Two electrons on a 4-sphere, between two solvable couplings

Two electrons on the surface of a 4-sphere in ℝ⁵ have H = −½(∇₁² + ∇₂²) + V, with V = 12/r along the chord r, for unit radius. For a radius of 12 bohr the energy is E/144 hartree. E is the lowest level of symmetry ¹P°, whose states are functions of r times z₁ + z₂.

Bounds are rounded outwards (lower ones down, upper ones up), and λ's fraction of the way between the solvable couplings is rounded down. Relative errors come from the printed numbers.

Write the state as f(r) times the free state with orbital momenta 0 and 1. On f, H = 2 + K + V, and means ⟨…⟩ have the weight r³(4 − r²)² on [0, 2]. Here Krᵏ = ¼k(k + 8) rᵏ − k(k + 2) rᵏ⁻². With V = λ/r and ε = E − 2, f = Σcₖrᵏ needs k(k + 2)cₖ = λcₖ₋₁ + [¼(k − 2)(k + 6) − ε]cₖ₋₂, with c₀ = 1.

To end at degree 3 the series needs ε = 33/4, and then c₁ = (1/3)λ, c₂ = −33/32 + (1/24)λ², c₃ = −(97/480)λ + (1/360)λ³ and c₄ = 143/1024 − (9/640)λ² + (1/8640)λ⁴. The largest zero of c₄, λ² = 243/4 + √2484, λ ≈ 10.51617, gives the nodeless ground state f ≈ 1 + 3.505r + 3.577r² + 1.105r³.

To end at degree 4 the series needs ε = 12, and then c₁ = (1/3)λ, c₂ = −3/2 + (1/24)λ², c₃ = −(19/60)λ + (1/360)λ³, c₄ = 7/16 − (73/2880)λ² + (1/8640)λ⁴ and c₅ = (13/280)λ − (103/100800)λ³ + (1/302400)λ⁵. The largest zero of c₅, λ² = 309/2 + √(39321/4), λ ≈ 15.92632, gives likewise f ≈ 1 + 5.309r + 9.069r² + 6.178r³ + 1.455r⁴.

ε(λ) is concave, being a minimum of linear functions, and λ = 12 lies at least 0.27426 of the way from 10.51617 to 15.92632, so ε ≥ 33/4 + 0.27426 × 15/4 ≥ 9.278. The two exact states, used as trial states, give the tangents 33/4 + 1.48383 × 0.711538 ≤ 9.3059 and 12 − 3.92632 × 0.677600 ≤ 9.3396, whose slopes are their means of 1/r.

At λ = 12 itself, take ε = 9.2, the best from a scan, and stop at degree 4, working with exact coefficients and rounding only for display:
f ≈ 1 + 4r + 4.85r² + (152/75)r³ + 0.16458r⁴
(K + V − 9.2)f ≈ 0.04967r³ + 0.4608r⁴.
Both are positive, so Barta gives ε ≥ 9.2.
With 9.66 and degree 3:
f ≈ 1 + 4r + 4.7925r² + 1.858r³
(K + V − 9.66)f ≈ −0.03705r² − 2.620r³.
Their signs differ everywhere, so the mean energy is lower and ε ≤ 9.66.

⟨Krᵏ⟩ = 0 and ⟨r⟩ = 128/105 give ⟨r²⟩ = 8/5, ⟨r³⟩ = 512/231, ⟨r⁴⟩ = 16/5, ⟨r⁵⟩ = 2048/429, ⟨r⁶⟩ = 256/35, ⟨r⁷⟩ = 8192/715 and ⟨r⁸⟩ = 128/7. So Barta's unrounded f has ⟨f²⟩ ≈ 425.05, mean 9.2 + 0.097483 and variance 0.000909. The series ends at degree 4 with one change of sign at λ ≈ 7.440, where the second level is therefore at least 12, and it rises with λ, so Temple subtracts 0.000909/(12 − 9.297483).

Against the estimate ε ≈ 9.29734381 from 14 powers:
method | ε | relative error
chord | ≥ 9.278 | 0.21%
series of degree 4 | ≥ 9.2 | 1.0%
Temple | ≥ 9.29714 | 0.0022%
better tangent | ≤ 9.3059 | 0.092%
series of degree 3 | ≤ 9.66 | 3.9%
mean of Barta's f | ≤ 9.29749 | 0.0016%
Hence 11.29714 ≤ E ≤ 11.29749.